Rydberg blockade on a line of 9, at detuning Δ = 1

9 atoms are numbered along a line, and neighbours are blockaded. No such pair may be doubly excited. In units of half the Rabi frequency, H = −Σ σˣᵢ − Δk on the allowed configurations, where k counts excited atoms and Δ = 1. Bound the lowest energy E₀.

Bounds, including those on Hψ/ψ, ⟨k⟩ and the cliques' levels, are rounded outwards (lower ones down, upper ones up). Widths come from the printed bounds.

Keeping the blockade only inside the cliques {1,2}, {3,4}, {5}, {6,7}, {8,9} enlarges the space, which can only lower the energy. Each clique is then a superatom whose drive grows as √size, with lowest level −(1 + √(1 + 4×2))/2 = −2 and −(1 + √(1 + 4×1))/2 > −1.619, so E₀ ≥ −4×2 − 1.619 = −9.619.

Off-diagonal elements are ≤ 0, so E₀ ≥ min Hψ/ψ for any ψ > 0 (Barta). The N(k) configurations with k excitations leave at most F(k) atoms free to be excited. Take ψ = 1.07ᵏ. Then Hψ/ψ (last column) is lowest for an excited set that leaves the most free:
k | N | such a set | its free atoms | F | −k/1.07 − k − 1.07F ≥
0 | 1 | {} | {1…9} | 9 | −9.63
1 | 9 | {1} | {3…9} | 7 | −9.43
2 | 28 | {1,3} | {5…9} | 5 | −9.22
3 | 35 | {1,3,5} | {7,8,9} | 3 | −9.02
4 | 15 | {1,3,5,7} | {9} | 1 | −8.81
5 | 1 | {1,3,5,7,9} | {} | 0 | −9.68
So this ψ gives E₀ ≥ −9.68. From above, ψ = 1ᵏ weights the rows by N×1ᵏ ≈ 1, 9, 28, 35, 15, 1. The unrounded weights give ⟨k⟩ ≥ 2.640, so E₀ ≤ −(1 + 2/1)⟨k⟩ ≤ −7.92.

Now let ψ be any function of k. Barta gives E₀ ≥ −9.07 if every ratio r(k) = ψ(k+1)/ψ(k) has F(k)r(k) ≤ 9.07 − k − k/r(k−1). Rounding each down:
  r(0) = 9.07/9 → 1.0077
  r(1) = (9.07 − 1 − 1/1.0077)/7 → 1.011
  r(2) = (9.07 − 2 − 2/1.011)/5 → 1.0183
  r(3) = (9.07 − 3 − 3/1.0183)/3 → 1.0413
  r(4) = (9.07 − 4 − 4/1.0413)/1 → 1.2286
and finally 9.07 − 5 − 5/1.2286 ≈ 0.00033 ≥ 0. This is a tridiagonal eigenproblem with squared off-diagonals (k+1)F(k) = 9, 14, 15, 12, 5. Rayleigh's upper bound replaces F(k) by its mean (k+1)N(k+1)/N(k), giving 9, 2²×28/9 ≈ 12.4, 3²×35/28 ≈ 11.3, 4²×15/35 ≈ 6.86, 5²×1/15 ≈ 1.67.

Or each excited atom brings its own factor:
atoms | neighbours | factor | true occupation ≈
1, 9 | 1: {2} | 1.21 | 0.66
2, 8 | 2: {1,3} | 0.78 | 0.04
3, 7 | 3: {2,4} | 1.21 | 0.59
4, 6 | 4: {3,5} | 0.78 | 0.06
5 | 5: {4,6} | 1.21 | 0.57
Of the 89 configurations, none is worse than the first of these three:
  none excited, all free: −5×1.21 − 4×0.78 ≥ −9.170
  {1,3,5,7,9} excited, none free: −5 − 5/1.21 ≥ −9.133
  {2,4,6,8} excited, none free: −4 − 4/0.78 ≥ −9.129
So E₀ ≥ −9.170, against −9.68 with one factor.

Barta's and Rayleigh's bounds, each optimized separately, with parameters counted after symmetry and widths relative to the 3.2956 that driving provably gains below −5:
  ψ(k), from the two tridiagonal eigenvalues (5 parameters): [−9.0699, −7.9598], 34%
  a factor per excited atom (5 parameters): [−9.1438, −8.2721], 26%
  × a function of k (9 parameters): [−8.7936, −8.2775], 16%
  × a factor per free atom (13 parameters): [−8.3750, −8.2928], 2.5%
  eigenvector (all 89 configurations): [−8.2957, −8.2956]

Eigenvectors also give E₀ ≥ −7.5271 at Δ = 0.75 and −9.1525 at 1.25. By concavity in Δ, the ground state's ⟨k⟩ lies between 4(8.2956 − 7.5271) = 3.074 and 4(9.1525 − 8.2956) = 3.4276.